Partition function of an Ising antiferromagnet on a 3×3 patch of the triangular lattice

Spins σ = ±1 on sites a to i have H = −ΣJσσ′ over 16 bonds.
J = −1: ab, ad, bf, cf, dg, dh, ef, ei, fi, gh
J = −2: ae, bc, be, de, eh, hi
Bound ln Z at kT = 3.

Bounds are rounded outwards (lower ones down, upper ones up), and the gaps between them come from the printed numbers.

As a trial state, keep only the tree ae, bc, be, dg, eh, fi, gh, hi. Correlations multiply along it, with t₁ = tanh(1/3) = 0.3215 and t₂ = tanh(2/3) = 0.5828, so the other bonds' J⟨σσ⟩ are: ab via e, −t₂²; ad via ehg, −t₁²t₂²; bf via ehi, −t₁t₂³; cf via behi, t₁t₂⁴; de via gh, 2t₁²t₂; dh via g, −t₁²; ef via hi, t₁t₂²; ei via h, −t₂². Gibbs–Bogoliubov adds (−t₁² − 2t₂² + 2t₁²t₂ + t₁t₂² − t₁²t₂² − t₁t₂³ + t₁t₂⁴)/T to 9 ln 2 + 5 ln cosh(2/3) + 3 ln cosh(1/3), so ln Z ≥ 7.234. Retuning the tree's correlations gives 7.271, with ae moving most, to −0.46.

If a random tree contains each bond with probability ρ, then H is the mean of tree models with couplings J/ρ, and convexity bounds ln Z from above. With the two trees
ab, ad, bc, bf, de, dg, fi, hi
ae, be, cf, dh, ef, eh, ei, gh
equally likely, ln Z ≤ 9 ln 2 + 5 ln cosh(2/3) + 3 ln cosh(4/3) ≤ 9.398. Weighting all spanning trees by Π|J| makes ρ = |J| times the effective resistance: it runs from about 0.34 on dh to about 0.75 on bc. The unrounded values give 9.314.

Any n sites can hold Σρ ≤ n − 1, and within that limit the best ρ evens out |J|/ρ. Taking the densest part each time, and then contracting it, gives the bonds among a, b, c, d, e, f, h, i, with Σ|J| = 20 for seven tree bonds; then dg, gh, with Σ|J| = 2 for one tree bond. So ln Z ≤ 9 ln 2 + 7 ln cosh(20/21) + ln cosh(2/3) ≤ 9.232, whatever the signs.

Splitting Z by the relative signs of some spins merges them into one, which feels the sum of their fields. Each line bounds one branch's ln Z with its own best ρ, after any constant ΣJσσ′/T among the merged spins.
d = e: field −3a − 2b − f − g − 3h − i; −2/3 + 8 ln 2 + 6 ln cosh(1) + ln cosh(2/3) ≤ 7.6887
d = −e: field a + 2b + f − g + h + i; 2/3 + 8 ln 2 + 5 ln cosh(4/5) + 2 ln cosh(2/3) ≤ 8.0806
d = e = b: field −4a − 2c − 2f − g − 3h − i; −4/3 + 7 ln 2 + ln cosh(4/3) + 4 ln cosh(1) + ln cosh(2/3) ≤ 6.1687
d = e = −b: field −2a + 2c − g − 3h − i; 7 ln 2 + 2 ln cosh(1) + 4 ln cosh(2/3) ≤ 6.5496
d = −e = b: field −2c − g + h + i; 4/3 + 7 ln 2 + 5 ln cosh(2/3) ≤ 7.2228
d = −e = −b: field 2a + 2c + 2f − g + h + i; 7 ln 2 + 4 ln cosh(5/6) + 2 ln cosh(2/3) ≤ 6.5198
d = e = b = h: field −4a − 2c − 2f − 2g − 3i; −7/3 + 6 ln 2 + ln cosh(4/3) + 3 ln cosh(1) + ln cosh(2/3) ≤ 4.042
d = e = b = −h: field −4a − 2c − 2f + i; −1/3 + 6 ln 2 + ln cosh(4/3) + 2 ln cosh(5/6) + ln cosh(2/3) ≤ 5.367
d = e = −b = h: field −2a + 2c − 2g − 3i; −1 + 6 ln 2 + ln cosh(1) + 4 ln cosh(2/3) ≤ 4.423
d = e = −b = −h: field −2a + 2c + i; 1 + 6 ln 2 + 2 ln cosh(2/3) + 2 ln cosh(1/2) ≤ 5.815
d = −e = b = h: field −2c − 2g − i; 5/3 + 6 ln 2 + 2 ln cosh(2/3) + 2 ln cosh(1/2) ≤ 6.481
d = −e = b = −h: field −2c + 3i; 1 + 6 ln 2 + ln cosh(1) + 2 ln cosh(2/3) ≤ 6.008
d = −e = −b = h: field 2a + 2c + 2f − 2g − i; 1/3 + 6 ln 2 + 2 ln cosh(5/6) + 3 ln cosh(2/3) ≤ 5.742
d = −e = −b = −h: field 2a + 2c + 2f + 3i; −1/3 + 6 ln 2 + 3 ln cosh(1) + ln cosh(2/3) ≤ 5.335
The table sums Z over these branches and those of further splits, giving each its own retuned tree for the lower bound. The spins are picked greedily for the upper bound, in an untimed search. Gaps are relative to ln Z − 9 ln 2, which by enumeration is 1.303.
spins merged | ln Z ≥ | ln Z ≤ | gap | time
de | 7.384 | 8.597 | 93% | 0.09 s
deb | 7.447 | 8.079 | 49% | 0.1 s
debh | 7.490 | 7.727 | 18% | 0.2 s
debhf | 7.541 | 7.542 | 0.077% | 0.03 s

Of eight rings of 3 bonds, all are frustrated; of eight rings of 4 bonds, none is frustrated. Enumeration gives the levels −12 (×4), −10 (×6), −8 (×38), −6 (×62), … and ln Z = 7.541. Bethe's choice ρ = 1 gives 8.029, which the bounds already show to be too high. At other temperatures, without branching, ln Z is bounded as follows.
T | tree ≥ | exact | reweighted ≤
12 | 6.32 | 6.34 | 6.45
6 | 6.54 | 6.62 | 7.06
3/2 | 9.90 | 10.28 | 15.59
3/4 | 17.41 | 17.53 | 30.04